A local energy with a node for a well between two plateaus

(a) A particle on the line has H = −d²/dx² + V with V = −tanh⁴x + 8 tanh²x − tanh x (ħ²/2m = 1). E₀ < E₁ < … are its levels. Bound the excited level E₁.
(b) As in (a), with V = −2 tanh⁴x + 8 tanh²x − tanh x.

Bounds are rounded outwards (lower ones down, upper ones up). Gaps and percentages come from the rounded numbers as printed.

(a) Put t = tanh x ∈ (−1, 1), so that t′ = 1 − t² and V = −t⁴ + 8t² − t, which tends to 8 on the left and 6 on the right.

Let ξ = P exp(−∫W dx) have one node. States that vanish at ξ's node form a subspace of codimension one, on which Barta's argument works on each side, so E₁ ≥ inf U with U = Hξ/ξ = V + W′ − W² + (2WP′ − P″)/P. W is chosen to cancel the pole, and primes mean d/dx.

Take P = t − 3/16 and W = 6t/5 − 33/80. Then
  2WP′ − P″ = −22t³/5 + 33t²/40 + 22t/5 − 33/40 = (22/5 − 22t²/5)(t − 3/16)
  V + W′ − W² = −t⁴ + 134t²/25 − t/100 + 6591/6400
  U = −t⁴ + 24t²/25 − t/100 + 34751/6400
  U − 43/8 = −t⁴ + 24t²/25 − t/100 + 351/6400 = (1 − t)[t²(t + 1) + (t/25 + 1/20)] + 31/6400 ≥ 0
so E₁ ≥ 43/8 = 5.375.

Upper bound. The eigenvalues of H on any two-dimensional subspace, its Ritz values, lie above E₀ and E₁ in turn. Take φ = e^(x/2) (sech x)^(5/4) and the orthogonal χ = (t − 2/5)φ. Matrix elements are taken as (g, Hh) = ∫(g′h′ + Vgh). Averaging over the normalized φ², (n + 5/2)⟨tⁿ⁺¹⟩ = n⟨tⁿ⁻¹⟩ + ⟨tⁿ⟩, so ⟨t⟩ = 2/5, ⟨t²⟩ = 2/5, ⟨t³⟩ = 4/15, ⟨t⁴⟩ = 4/15, ⟨t⁵⟩ = 8/39 and ⟨t⁶⟩ = 8/39. Then
  (φ, Hφ) = ⟨−t⁴ + 153t²/16 − 9t/4 + 1/4⟩ = −4/15 + 153/40 − 9/10 + 1/4 = 349/120
  (φ, Hχ) = ⟨−t⁵ + 2t⁴/5 + 173t³/16 − 263t²/40 − t/10 + 2/5⟩ = −8/39 + 8/75 + 173/60 − 263/100 − 1/25 + 2/5 = 502/975
  (χ, Hχ) = ⟨−t⁶ + 4t⁵/5 + 5161t⁴/400 − 119t³/10 − 13t²/25 + 36t/25 + 16/25⟩ = −8/39 + 32/195 + 5161/1500 − 238/75 − 26/125 + 72/125 + 16/25 = 8023/6500
  ‖χ‖² = ⟨t² − 4t/5 + 4/25⟩ = 2/5 − 8/25 + 4/25 = 6/25
The Ritz values solve (E − 349/120)(E − 8023/1560) = 126002/114075, so E₀ ≤ 157/39 − √((581/520)² + 126002/114075) < 2.492 and E₁ ≤ 157/39 + √((581/520)² + 126002/114075) < 5.560.

So 5.375 ≤ E₁ ≤ 5.560, a gap of 5.6% of the spacing E₁ − E₀ (3.30). Numerically (uncertified) E₁ ≈ 5.5539. On the same scale the lower bound misses it by 5.4%, and the upper by 0.18%.

(b) Put t = tanh x ∈ (−1, 1), so that t′ = 1 − t² and V = −2t⁴ + 8t² − t, which tends to 7 on the left and 5 on the right.

Take P = t − 1/4 and W = t − 1/2. Then
  2WP′ − P″ = −4t³ + t² + 4t − 1 = (4 − 4t²)(t − 1/4)
  V + W′ − W² = −2t⁴ + 6t² + 3/4
  U = −2t⁴ + 2t² + 19/4
  U − 19/4 = 2t² − 2t⁴ = 2t²(1 − t²) ≥ 0
so E₁ ≥ 19/4 = 4.75.

Upper bound. Take φ = e^(2x/3) sech x and the orthogonal χ = (t − 2/3)φ. Averaging over the normalized φ², (n + 2)⟨tⁿ⁺¹⟩ = n⟨tⁿ⁻¹⟩ + (4/3)⟨tⁿ⟩, so ⟨t⟩ = 2/3, ⟨t²⟩ = 17/27, ⟨t³⟩ = 44/81, ⟨t⁴⟩ = 127/243, ⟨t⁵⟩ = 1046/2187 and ⟨t⁶⟩ = 3047/6561. Then
  (φ, Hφ) = ⟨−2t⁴ + 9t² − 7t/3 + 4/9⟩ = −254/243 + 17/3 − 14/9 + 4/9 = 853/243
  (φ, Hχ) = ⟨−2t⁵ + 4t⁴/3 + 10t³ − 9t² + t + 10/27⟩ = −2092/2187 + 508/729 + 440/81 − 17/3 + 2/3 + 10/27 = 1187/2187
  (χ, Hχ) = ⟨−2t⁶ + 8t⁵/3 + 100t⁴/9 − 17t³ + 40t²/9 + 28t/27 + 25/81⟩ = −6094/6561 + 8368/6561 + 12700/2187 − 748/81 + 680/243 + 56/81 + 25/81 = 523/729
  ‖χ‖² = ⟨t² − 4t/3 + 4/9⟩ = 17/27 − 8/9 + 4/9 = 5/27
The Ritz values solve (E − 853/243)(E − 523/135) = 1408969/885735, so E₀ ≤ 4486/1215 − √((221/1215)² + 1408969/885735) < 2.418 and E₁ ≤ 4486/1215 + √((221/1215)² + 1408969/885735) < 4.967.

So 4.750 ≤ E₁ ≤ 4.967, a gap of 7.8% of the spacing E₁ − E₀ (2.79). Numerically (uncertified) E₁ ≈ 4.9558. On the same scale the lower bound misses it by 7.4%, and the upper by 0.40%.